Order of two Bloch levels at Γ in a face-centred cubic lattice with space group Fd3̄m

A particle in the infinite continuum has H = −∇² + V, with

V = 0.8 C₁ − 0.2 C₂ − C₃
C₁ = sin(x + y) sin z + cos(x − y) cos z
C₂ = cos(2x + 2y) − cos(2x − 2y) + cyclic
C₃ = cos 2x cos 2y cos 2z

Lengths are in units of a/2π and energies of (2πħ/a)²/2m, for a cube of side a. Reciprocal vectors G = (h, j, l) have integer entries that are all even or all odd, and |G|² = h² + j² + l².

At Bloch vector k = (0, 0, 0), sector A is even under (x, y, z) → (x + π/2, −y, z + π/2) and (x, z, y), and odd under (−x, y + π/2, z + π/2). Sector B is even under (z, y, x) and (x, −z + π/2, −y + π/2), and odd under (−x, y + π/2, z + π/2). Bound their lowest levels, E_A and E_B, and Δ = E_B − E_A. “+ cyclic” adds the two images, under x → y → z → x, of all the terms before it in its sum.

Bounds are rounded outwards (lower ones down, upper ones up), and each term in a sum's upper bound is rounded up. Percentages and bounds on Δ come from the printed numbers.

Term by term V ≥ −(0.8×2 + 0.2×6 + 1×1) = −3.8, and subdividing the cell proves V ≥ v = −1.81.

Sector A has symmetrized waves of kinetic energy 3, 8, 11, …, of which eight are needed.

function | kinetic energy t | mean square
f₁ = cos(x + y) sin z − sin(x − y) cos z | 3 | 1/2
f₂ = cos 2x sin 2y + cos 2x sin 2z | 8 | 1/2
f₃ = sin(3x + y) cos z + cos(3x − y) sin z | 11 | 1/2
f₄ = sin(x + 3y) cos z − cos(x − 3y) sin z + cos(x + y) sin 3z + sin(x − y) cos 3z | 11 | 1
f₅ = sin 2x cos 2y cos 2z | 12 | 1/8
f₆ = cos(3x + 3y) sin z + sin(3x − 3y) cos z + sin(3x + y) cos 3z − cos(3x − y) sin 3z | 19 | 1
f₇ = sin(x + 3y) cos 3z + cos(x − 3y) sin 3z | 19 | 1/2
f₈ = cos(3x + 3y) sin 3z − sin(3x − 3y) cos 3z | 27 | 1/2

C₁f₁ = (1/2) f₂ − (1/2) f₅
C₂f₁ = (1/2) f₁ − f₃ + (1/2) f₆ + (1/2) f₇
C₃f₁ = −(1/8) f₁ − (1/8) f₃ + (1/8) f₄ − (1/8) f₆ + (1/8) f₇ + (1/8) f₈
Vf₁ = 0.025 f₁ + 0.4 f₂ + 0.325 f₃ − 0.125 f₄ − 0.4 f₅ + 0.025 f₆ − 0.225 f₇ − 0.125 f₈

So f₁ has energy θ = 3 + 0.025 = 3.025, and squared couplings (after normalization) w₂ = 0.4² = 0.16, w₃ = 0.325² = 0.105625, w₄ = 0.125²×2 = 0.03125, w₅ = 0.4²/4 = 0.04, w₆ = 0.025²×2 = 0.00125, w₇ = 0.225² = 0.050625 and w₈ = 0.125² = 0.015625. W = V − v is nonnegative with mean 1.835 in f₁, so Cauchy–Schwarz gives W ≥ |Wf₁⟩⟨Wf₁|/⟨f₁, Wf₁⟩ (Aronszajn). This rank-one term lifts the lowest level of −∇² + v from 1.19 to at least E, for any E between that and the next level, 6.19, at which Σ w/(t + v − E) ≤ 1.835²/(E − 1.19) − 1.835. At E = 2.946 the left side is 0.16/3.244 + 0.136875/6.244 + 0.04/7.244 + 0.051875/14.244 + 0.015625/22.244 ≤ 0.0494 + 0.0220 + 0.0056 + 0.0037 + 0.0008 = 0.0815 and the right is at least 0.0825, so E_A ≥ 2.946. V averages 0.2 in f₂, so f₁ + u f₂ has energy (3.025 + 0.8 u + 8.2 u²)/(1 + u²), and u = −0.077 gives E_A ≤ 2.995.

Sector B starts at t = 3, 4, 11, …, of which six are needed.

function | t | mean square
g₁ = sin(x + y) cos z + cos(x − y) sin z | 3 | 1/2
g₂ = sin 2x + sin 2y + sin 2z | 4 | 3/2
g₃ = sin(3x + y + z) − sin(3x + y − z) − sin(3x − y + z) − sin(3x − y − z) + cyclic | 11 | 6
g₄ = sin 2x sin 2y sin 2z | 12 | 1/8
g₅ = sin(3x + 3y + z) + sin(3x + 3y − z) − sin(3x − 3y + z) + sin(3x − 3y − z) + cyclic | 19 | 6
g₆ = sin(3x + 3y) cos 3z + cos(3x − 3y) sin 3z | 27 | 1/2

C₁g₁ = (1/2) g₂ + (1/2) g₄
C₂g₁ = −(3/2) g₁ + (1/2) g₃ + (1/4) g₅
C₃g₁ = −(1/8) g₁ − (1/16) g₃ + (1/16) g₅ + (1/8) g₆
Vg₁ = 0.425 g₁ + 0.4 g₂ − 0.0375 g₃ + 0.4 g₄ − 0.1125 g₅ − 0.125 g₆

Here θ = 3 + 0.425 = 3.425, and w₂ = 0.4²×3 = 0.48, w₃ = 0.0375²×12 = 0.016875, w₄ = 0.4²/4 = 0.04, w₅ = 0.1125²×12 = 0.151875 and w₆ = 0.125² = 0.015625. Now W has mean 2.235, and E = 2.05 lies between 1.19 and 2.19. The sum is 0.48/0.14 + 0.016875/7.14 + 0.04/8.14 + 0.151875/15.14 + 0.015625/23.14 ≤ 3.429 + 0.003 + 0.005 + 0.011 + 0.001 = 3.449, against 2.235²/0.86 − 2.235 ≥ 3.573, so E_B ≥ 2.05. V averages 0.4 in g₂, so g₁ + u g₂ has energy (3.425 + 2.4 u + 13.2 u²)/(1 + 3 u²), and u = −0.3 gives E_B ≤ 3.07.

So far −0.945 ≤ Δ ≤ 0.124, which leaves the order open. Now let P project on a sector's n functions of least kinetic energy, listed above or not. Ritz's upper bound ignores the rest. Schur's lower bound keeps the couplings to them, but lowers V to −1.81 among them. Aronszajn's lowers W = V + 1.81 ≥ 0 to WP(PWP)⁻¹PW, and also bounds the second level, which Temple's inequality needs.

sector | n | Ritz (upper) | Schur | Aronszajn | Temple | (upper − best lower)/splitting | time
A | 1 | 3.025 | 2.943 | 2.947 | 2.902 | 92% | 6 ms
A | 4 | 2.9790 | 2.9690 | 2.9691 | 2.9579 | 12% | 5 ms
A | 9 | 2.97126 | 2.97047 | 2.97047 | 2.96786 | 0.93% | 5 ms
A | 20 | 2.9705268 | 2.9705248 | 2.9705248 | 2.9705110 | 0.0024% | 6 ms
A | 46 | 2.97052490 | 2.97052488 | 2.97052488 | 2.97052479 | 2.4×10⁻⁵% | 8 ms
B | 1 | 3.43 | 1.87 | 2.05 | 1.27 | 1624% | 5 ms
B | 3 | 3.065 | 3.054 | 3.054 | 2.970 | 13% | 4 ms
B | 7 | 3.05602 | 3.05544 | 3.05544 | 3.04835 | 0.68% | 6 ms
B | 17 | 3.05548927 | 3.05548884 | 3.05548884 | 3.05547591 | 0.00051% | 5 ms

Hence 0.08496394 ≤ Δ ≤ 0.08496439, and A is lower. Among all the levels at this k (uncertified), E_A is shared by bands 5 to 7 and E_B is band 8.

First-order perturbation theory gives Δ = 0.4. Second order gives 3.025 − 0.16/5 − 0.136875/8 − 0.04/9 − 0.051875/16 − 0.015625/24 ≈ 2.96755 for A, which is provably too low, by about 3.5% of |Δ|. For B it gives 3.425 − 0.48/1 − 0.016875/8 − 0.04/9 − 0.151875/16 − 0.015625/24 ≈ 2.92830, which is provably too low, by about 150% of |Δ|.

Against E_A ≈ 2.9705249, at n = 9 the Ritz value, 2.9712549, is 0.0007300 too high and the Schur bound, 2.9704708, is 0.0000541 too low. The omitted part of the state has mean kinetic energy 27 and mean potential −0.2 (uncertified), where the bound assumes −1.81. Giving every omitted function the least of their kinetic energies, 24, makes the Schur bound 2.9703461, which multiplies its error by 3.3. Using the floor −3.8 instead makes the Schur bound 2.9703936, which multiplies its error by 2.4.